Bounds from closed walks for the mass-imbalanced Hubbard model on the square lattice at n = 1

Spin-½ electrons move on an infinite two-dimensional lattice. The bond vectors, in the lattice basis, are (1,0), (0,1). Each site has four bonds.

  H = Σ_bonds [−t↑ T↑_ij − t↓ T↓_ij] + Σ_sites U d_i,

with T↑_ij = c†_i↑ c_j↑ + h.c., T↓_ij = c†_i↓ c_j↓ + h.c., n_i = n_i↑ + n_i↓ and d_i = n_i↑ n_i↓. Here t↑ = 1, t↓ = 0.2 and U = 4. There is n = 1 electron per site, with any magnetization, and e is the ground-state energy per site. What do closed walks prove about e and ⟨d⟩?

Bounds are rounded outwards (lower ones down, upper ones up). Gaps come from the printed bounds, as does the percentage after “at least”, which is rounded down.

The Langer–Mattis bound. The lattice is bipartite, so averaging over particle–hole conjugation makes every ⟨n_iσ⟩ = ½. Then b_iσ = (2n_i,−σ − 1)c_iσ has {b, b†} = 1 and ⟨{c, b†}⟩ = 0, so c and b obey Pauli's principle as two orbitals would. Since d = (c†b + b†c)/4 + n_σ/2, H is quadratic in them apart from U/4 per site, and a level ε of the spin-up hopping matrix gives the block [[ε, 5/6], [5/6, 0]] for spin up and 0.2 times that for spin down, with U shared in the ratio of the hoppings. Filling the negative levels gives
  e ≥ 1 − avg √(0.36ε² + 1),
where avg is the mean over that matrix's spectrum. Freezing the down spins on either sublattice, with equal probability, puts the up spins in a staggered potential ±2, so
  e ≤ 1 − avg √(0.25ε² + 1).

The band is ε = −2 cos k₁ − 2 cos k₂. Let w count the walks of j steps to each site. Then Σw², averaged over the start, is M_2j = avg ε^2j.
  From the origin, by j:
    1: 1 on (−1,0), (0,−1), (0,1), (1,0). Σw² = 4.
    2: 4 on (0,0); 2 on (−1,−1), (−1,1), (1,−1), (1,1); 1 on (−2,0), (0,−2), (0,2), (2,0). Σw² = 36.
    3: 9 on (−1,0), (0,−1), (0,1), (1,0); 3 on (−2,−1), (−2,1), (−1,−2), (−1,2), (1,−2), (1,2), (2,−1), (2,1); 1 on (−3,0), (0,−3), (0,3), (3,0). Σw² = 400.
    4: 36 on (0,0); 24 on 4 sites; 16 on 4 sites; 6 on 4 sites; 4 on 8 sites; 1 on 4 sites. Σw² = 4900.
    5: 100 on 4 sites; 50 on 8 sites; 25 on 4 sites; 10 on 8 sites; 5 on 8 sites; 1 on 4 sites. Σw² = 63504.
    6: 400 on (0,0); 300 on 4 sites; 225 on 4 sites; 120 on 4 sites; 90 on 8 sites; 36 on 4 sites; 20 on 4 sites; 15 on 8 sites; 6 on 8 sites; 1 on 4 sites. Σw² = 853776.
So M_2 = 4, M_4 = 36, M_6 = 400, M_8 = 4900, M_10 = 63504 and M_12 = 853776.

In x = ε², the square root has negative even derivatives and positive odd ones. So Gauss's quadrature overestimates its mean, and Radau's, with an extra node at x = 0, underestimates it.
  One Gauss node, at M_2: e ≥ 1 − √(0.36 × 4 + 1) ≥ −0.5621.
  One Radau node, at M_4/M_2 = 9 with weight M_2²/M_4 = 4/9: 1 − (5/9) × 1 − (4/9)√(0.25 × 9 + 1) gives e ≤ −0.3567.
More nodes are zeros of the orthogonal polynomials P_(j+1) = εP_j − a_j P_(j−1), with a_j = 4, 5, 3.8, 409/95, 30095/7771, ≈4.1692. Numbers marked ≈ are rounded from exact fractions, which the later steps use. An equation with ≈ has rounded coefficients, and the nodes solve the exact one. Each sum is of weight × square root, and its bound is certified from unrounded values.
  Gauss, to M_6: 5x² − 64x + 76 = 0 at 1.32457 and 11.47543; 0.73643 × 1.21526 + 0.26357 × 2.26521 ≈ 1.49200, so e ≥ −0.4920.
  Radau, to M_8: 19x² − 325x + 1025 = 0 at 4.17084 and 12.93443; 0.39903 × 1.00000 + 0.43056 × 1.42923 + 0.17041 × 2.05757 ≈ 1.36503, so e ≤ −0.3650.
  Gauss, to M_10: 409x³ − 8580x² + 42339x − 24076 = 0 at 0.65216, 6.55429 and 13.77155; 0.58063 × 1.11121 + 0.29846 × 1.83291 + 0.12091 × 2.44085 ≈ 1.48738, so e ≥ −0.4874.
  Radau, to M_12: x³ − 25.147x² + 174.83x − 283.78 ≈ 0 at 2.333967, 8.487277 and 14.325956; 0.316254 × 1.000000 + 0.377862 × 1.258369 + 0.216487 × 1.766867 + 0.089397 × 2.140441 ≈ 1.365597, so e ≤ −0.3655.
Walks of 16, 24 or 32 steps give −0.4869 ≤ e ≤ −0.3656, in <0.1 s. By Radau's rule the lower formula is at most −0.4868.

Anderson's bound instead spreads one cell of H − μN over equivalent terms of an operator h on the sites 01 02 10 11 12 21, numbered from 1, and takes its lowest level over all particle numbers. Sites are named by position, so 10 is the site at (1,0). The best weights, at μ = 1.98, round to
  h = −0.08(T↓_12 + T↓_25)/2 − 0.21(T↓_14 + T↓_45)/2 − 0.11(T↓_34 + T↓_46)/2 − 0.14(T↑_12 + T↑_25)/2 − 1.01(T↑_14 + T↑_45)/2 − 0.85(T↑_34 + T↑_46)/2 + 0.48(d_1 + d_5)/2 + 0.2 d_2 + 0.07(d_3 + d_6)/2 + 3.25 d_4 − 0.23(n_1 + n_5)/2 − 0.1 n_2 − 0.03(n_3 + n_6)/2 − 1.62 n_4.
With 0, 1, 2, … electrons the lowest levels are about 0.00, −2.06, −2.28, −2.41, −2.490, −2.521, −2.530, −2.516, −2.48, −2.40, −2.26, −2.03, 0.04. The proved minimum gives e ≥ −2.5304 + 1.98 = −0.5504. A separate certificate, not shown, has less rounded coefficients, and its own minimum over all particle numbers gives −0.5503.
Below, U varies, and the best bounds' gap is relative to |upper bound|. The upper bound is the better of the frozen state and a staggered Fermi sea.
U | Langer–Mattis | cluster | upper bound | gap
1 | −0.7857 | −0.9758 | −0.7263 | 8.2%
2 | −0.6569 | −0.7996 | −0.5353 | 23%
4 | −0.4869 | −0.5503 | −0.3656 | 33%
8 | −0.3094 | −0.3034 | −0.2232 | 36%
16 | −0.1719 | −0.1483 | −0.1209 | 23%
The cluster is better at U = 8 and 16. At large U the two formulas tend to −2.88/|U| and −2/|U|.

At U = 4, a Hartree–Fock state in a doubled cell (local spins up to 0.44, hardly any net spin, densities that differ by up to 0.20 on equivalent sites) improves the upper bound to −0.3904, so at least 20% of the gap between the two 32-step bounds lies on the upper side. Thus −0.4869 ≤ e ≤ −0.3904. The lower bound comes from walks of 32 steps, by a separate certificate that is not shown. Since e is concave in U with slope ⟨d⟩, the chord to U = 8 gives ⟨d⟩ ≥ (−0.3034 + 0.3904)/4 ≥ 0.021, and that to U = 1 gives ⟨d⟩ ≤ (−0.3904 + 0.7857)/3 ≤ 0.132. Uncertified, the lower formula's slope is 0.066, and the best trial state has 0.062.